SU(3) fermions at fillings 2/5, 9/10 and 5/3 of the lowest Landau level, with dipolar repulsion

Fermions with three degenerate flavours on the infinite plane are confined to the lowest Landau level, with ν particles per flux quantum. Lengths are in magnetic lengths. Parallel dipoles stand side by side in a frozen Gaussian transverse state with oscillator length 0.5. The net contact term is tuned to zero, and the rest falls as 1/r³. The pair potential is v(r) = (4/√π) ∫₀^∞ s² exp(−s²r²) ds/(1 + 0.5s²)^(3/2). We bound ε, the least interaction energy per particle less the uniform mean field, over all flavour states, in this projected model.

Bounds are rounded outwards: lower ones and their terms down, and upper ones (the trial states' energies) up. Gaps and percentages come from the printed numbers.

The guiding centres Rⱼ have a structure factor s = ⟨|Σⱼ exp(ik·Rⱼ)|²⟩/N ≥ 0, averaged over angles and without the mean density's peak. Write x = k² and [f] = ∫s f exp(−x/2) dx. A particle has on average aₘ = 2ν − 2(−1)ᵐ + [Lₘ] ≥ 0 partners of relative angular momentum m, with Laguerre's Lₘ(x). Swapping a pair's flavours gives −(−1)ᵐ, so the SU(3) generators' structure factor, also nonnegative, has moments [Lₘ]′ = 16/3 − (4/3)aₘ for even m and −16/3 + (2/3)aₘ for odd m. Pairs of holes can't be negative in number either, so aₘ ≥ 16 − 24/ν for odd m and 8 − 12/ν for even m. With U = v̂/(4π), ε = ε₀ + [U]/2, where ε₀ = −½∫U exp(−x/2) dx = −0.42065, rounded down. Since s ≥ 0, any W ≤ U has [W] ≤ [U], and any Y ≥ 0 has [Y] ≥ 0. A certificate is a W whose moment the constraints bound from below. Interval arithmetic proves each inequality for all x > 0.

ν = 2/5.
W = 0.39L₀ + 0.04L₁ = 0.43 − 0.04x ≤ U

x | 0.5 | 1 | 2 | 3.3 | 7 | 10 | 15
U | 0.5255 | 0.4483 | 0.3625 | 0.2988 | 0.2080 | 0.1696 | 0.1311
W | 0.4100 | 0.3900 | 0.3500 | 0.2980 | 0.1500 | 0.0300 | −0.1700

So [W] = 0.7 − 0.86ν + 0.39a₀ + 0.04a₁, and ε ≥ −0.42065 + 0.17800 = −0.24265.

ν = 9/10.
W = 0.204L₀ + 0.001L₃ = 0.205 − 0.003x + 0.003x²/2 − 0.001x³/6 ≤ U

x | 0.5 | 1 | 2 | 2.9 | 4 | 8.5 | 15
U | 0.5255 | 0.4483 | 0.3625 | 0.3152 | 0.2747 | 0.1866 | 0.1311
W | 0.2039 | 0.2033 | 0.2037 | 0.2049 | 0.2063 | 0.1855 | −0.0650

So [W] = 0.406 − 0.41ν + 0.204a₀ + 0.001a₃, and ε ≥ −0.42065 + 0.01850 = −0.40215.

ν = 5/3. No short certificate was found that gains much.

Upper bounds come from Hartree–Fock states with full flavours and one partly filled. Uniform occupation f of a flavour gives its particles fε₀. One crystal with nearly the same aₘ as another is left out.

State | ν = 2/5 | ν = 9/10 | ν = 5/3
uniform occupation | −0.1682 | −0.3785 | −0.364
stripes | −0.2061 (period 3.9) | −0.3811 (period 5.5) | −0.372 (period 4)
triangular Wigner crystal | −0.2142 | −0.3817 (of holes) | −0.374 (of holes)
triangular crystal of 2-particle bubbles | −0.1979 | – | −0.369 (of holes)

Optimized lower bounds follow, first from the pair constraints up to a given m, and last with one group of them left out.

Constraints | ν = 2/5 | ν = 9/10 | ν = 5/3 | Time
s ≥ 0 alone | −0.4207 | −0.4207 | −0.421 | –
m ≤ 1 | −0.2422 | −0.4100 | −0.421 | 0.03 s
m ≤ 3 | −0.2390 | −0.4021 | −0.421 | 0.04 s
m ≤ 5 | −0.2390 | −0.4019 | −0.421 | 0.05 s
m ≤ 7 | −0.2389 | −0.4018 | −0.421 | 0.08 s
m ≤ 11 | −0.2389 | −0.4018 | −0.421 | 0.1 s
m ≤ 15 | −0.2388 | −0.4018 | −0.421 | 0.2 s
m ≤ 19 | −0.2388 | −0.4017 | −0.421 | 0.2 s
m ≤ 19 without aₘ ≥ 0 | −0.4207 | −0.4207 | −0.421 | –
m ≤ 19 without the flavour channel | −0.2389 | −0.4018 | −0.421 | –
m ≤ 19 without hole pairs | – | – | −0.421 | –

With gaps relative to the best trial energy:
At ν = 2/5, −0.2388 ≤ ε ≤ −0.2142 (11%); at maximal polarization, the pair constraints of the one partly filled flavour give ε ≥ −0.2374.
At ν = 9/10, −0.4017 ≤ ε ≤ −0.3817 (5.2%); at maximal polarization, the pair constraints of the one partly filled flavour give ε ≥ −0.3818.
At ν = 5/3, −0.421 ≤ ε ≤ −0.374 (13%); at maximal polarization, the pair constraints of the one partly filled flavour give ε ≥ −0.378.

The first amplitudes at the relaxations' optima are uncertified, and 0 means under 0.0005. They're left out for ν = 5/3.

m | 0 | 1 | 2 | 3 | 4 | 5 | 6 | 7
pseudopotential Vₘ | 0.495 | 0.102 | 0.0427 | 0.0240 | 0.0157 | 0.0113 | 0.00857 | 0.00680
ν = 2/5: aₘ with pair constraints | 0 | 0 | 0 | 0.19 | 5.44 | 0.31 | 0 | 0
in the best trial state | 0 | 0.58 | 0 | 2.01 | 0 | 2.11 | 0 | 1.28
ν = 9/10: aₘ with pair constraints | 0 | 2.34 | 3.65 | 0 | 0 | 2.90 | 5.18 | 1.21
in the best trial state | 0 | 3.56 | 0 | 3.56 | 0 | 3.56 | 0 | 3.56